Vibrational levels v = 0 to 5 of ⁷Li¹⁸O⁻

The ³Π state of ⁷Li¹⁸O⁻, not rotating and with electron spin ignored, is modelled in cm⁻¹ on the whole line by

H = −7.514 d²/dx² + V, V = 14270y² − 1000y³ + 1400y⁴ − 300y⁵, y = 1 − e⁻ˣ < 1.

Here x = 1.5(r − 1.774) for a bond length r in Å, and the reduced mass 5.0482 u gives the kinetic coefficient K = 7.514. V was fitted to CCSD(T)/def2-TZVPPD energies from 1.48 to 2.35 Å (rms error 8 cm⁻¹ about its unrounded minimum) and made to keep a single well outside that range; the rounded numbers define H.

Enclose the eigenvalues E₀ < … < E₅. Could a single Morse curve have these 6 levels? All claims are about this model, not about experiment.

Bounds, including derived ones and any figure marked "at least", are rounded outwards (lower ones down, upper ones up). Unless stated otherwise, widths and differences come from the printed numbers.

A lower bound on E₅ from a trial function needs one on E₆ first. The Morse curve M = 14260(y − 0.003)² − 9 lies under V, since V − M ≈ 8.872 + 85.56y + 10y² − 1000y³ + 1400y⁴ − 300y⁵ is never negative for y ≤ 1 (Sturm's theorem). Its levels, 652.7104(v + ½) − 7.514(v + ½)² − 9, are lower bounds by the min–max principle: E₀ ≥ 315.4, E₁ ≥ 953.1, E₂ ≥ 1575.8, E₃ ≥ 2183.4, E₄ ≥ 2776.0, E₅ ≥ 3353.6 and E₆ ≥ 3916.1.

As trial functions take φ_v = exp(−(43.27 − v)x − 44e⁻ˣ) L_v^(86.54 − 2v)(88e⁻ˣ), with L a Laguerre polynomial. They are the eigenfunctions of a Morse curve close to 14547(y − 0.00523)², and their mean energies ε and variances σ² are rational. Kato's inequalities, ε − σ²/(β − ε) ≤ E_v ≤ ε + σ²/(ε − α) for E_(v−1) ≤ α < ε < β ≤ E_(v+1), pass each level's best bound so far to its neighbour. Going down, the first step is 3381.367 − 841.66/(3916.1 − 3381.367) for E₅. Going up from E₀ ≤ 326.20, the first step is 966.317 + 321.8/640.117 for E₁.

v | ε | σ² | lower | upper
0 | 326.193 | 164.2 | 325.93 | 326.20
1 | 966.317 | 321.8 | 965.80 | 966.82
2 | 1591.954 | 320.8 | 1591.42 | 1592.47
3 | 2203.045 | 319.6 | 2202.50 | 2203.57
4 | 2799.534 | 455.2 | 2798.74 | 2800.30
5 | 3381.367 | 841.66 | 3379.79 | 3382.82

Lehmann's method uses all functions at once: if (H − λ)(H − 3916.1) is negative on a j-dimensional space, at least j levels lie between λ and 3916.1, and as at most 6 lie below that, E_(6−j) > λ. Take exp(−(38.27 + k)x − 44e⁻ˣ) for k = 0, …, N − 1, which span φ₀ to φ₅ at N = 6. With Ritz values from above, the widths, in parts per million of the fundamental (640.3 cm⁻¹), are as follows. The first row is the table above, and the others are taken before rounding. Only the first row's time includes optimizing the exponents.

functions | E₀ | E₁ | E₂ | E₃ | E₄ | E₅ | time
one each | 420 | 1600 | 1600 | 1700 | 2400 | 4700 | 500 ms
N = 6 | 0.37 | 7.0 | 49 | 160 | 500 | 2200 | 6 ms
N = 10 | <0.001 | <0.001 | 0.0037 | 0.043 | 0.33 | 1.7 | 8 ms
N = 14 | <0.001 | <0.001 | <0.001 | <0.001 | <0.001 | <0.001 | 10 ms

Combining the same 6 functions divides the width by 1100 for E₀, and by 2.1 for E₅. For v = 2 and 3, ε is provably below E_v (by up to 0.051), so the mean alone would have been a false upper bound. The best of these enclosures for ⁷Li¹⁸O⁻, rounded outwards, are:

v | E_v | E_v − 2E_(v−1) + E_(v−2)
0 | [325.96313, 325.96314] | –
1 | [966.29228, 966.29229] | –
2 | [1592.00530, 1592.00531] | [−14.61615, −14.61611]
3 | [2203.05300, 2203.05301] | [−14.66534, −14.66530]
4 | [2799.39022, 2799.39023] | [−14.71050, −14.71046]
5 | [3380.97557, 3380.97559] | [−14.75189, −14.75184]

A Morse spectrum has equal second differences, so these levels are not one. Extrapolating it from the lowest three gives 10E₂ − 15E₁ + 6E₀ for v = 5. That lies in [3381.44743, 3381.44774], and is too high by at least 0.47 cm⁻¹.

Gaps and ratios use the printed bounds unless stated. Intermediate decimals and uncertified values are each rounded from full precision.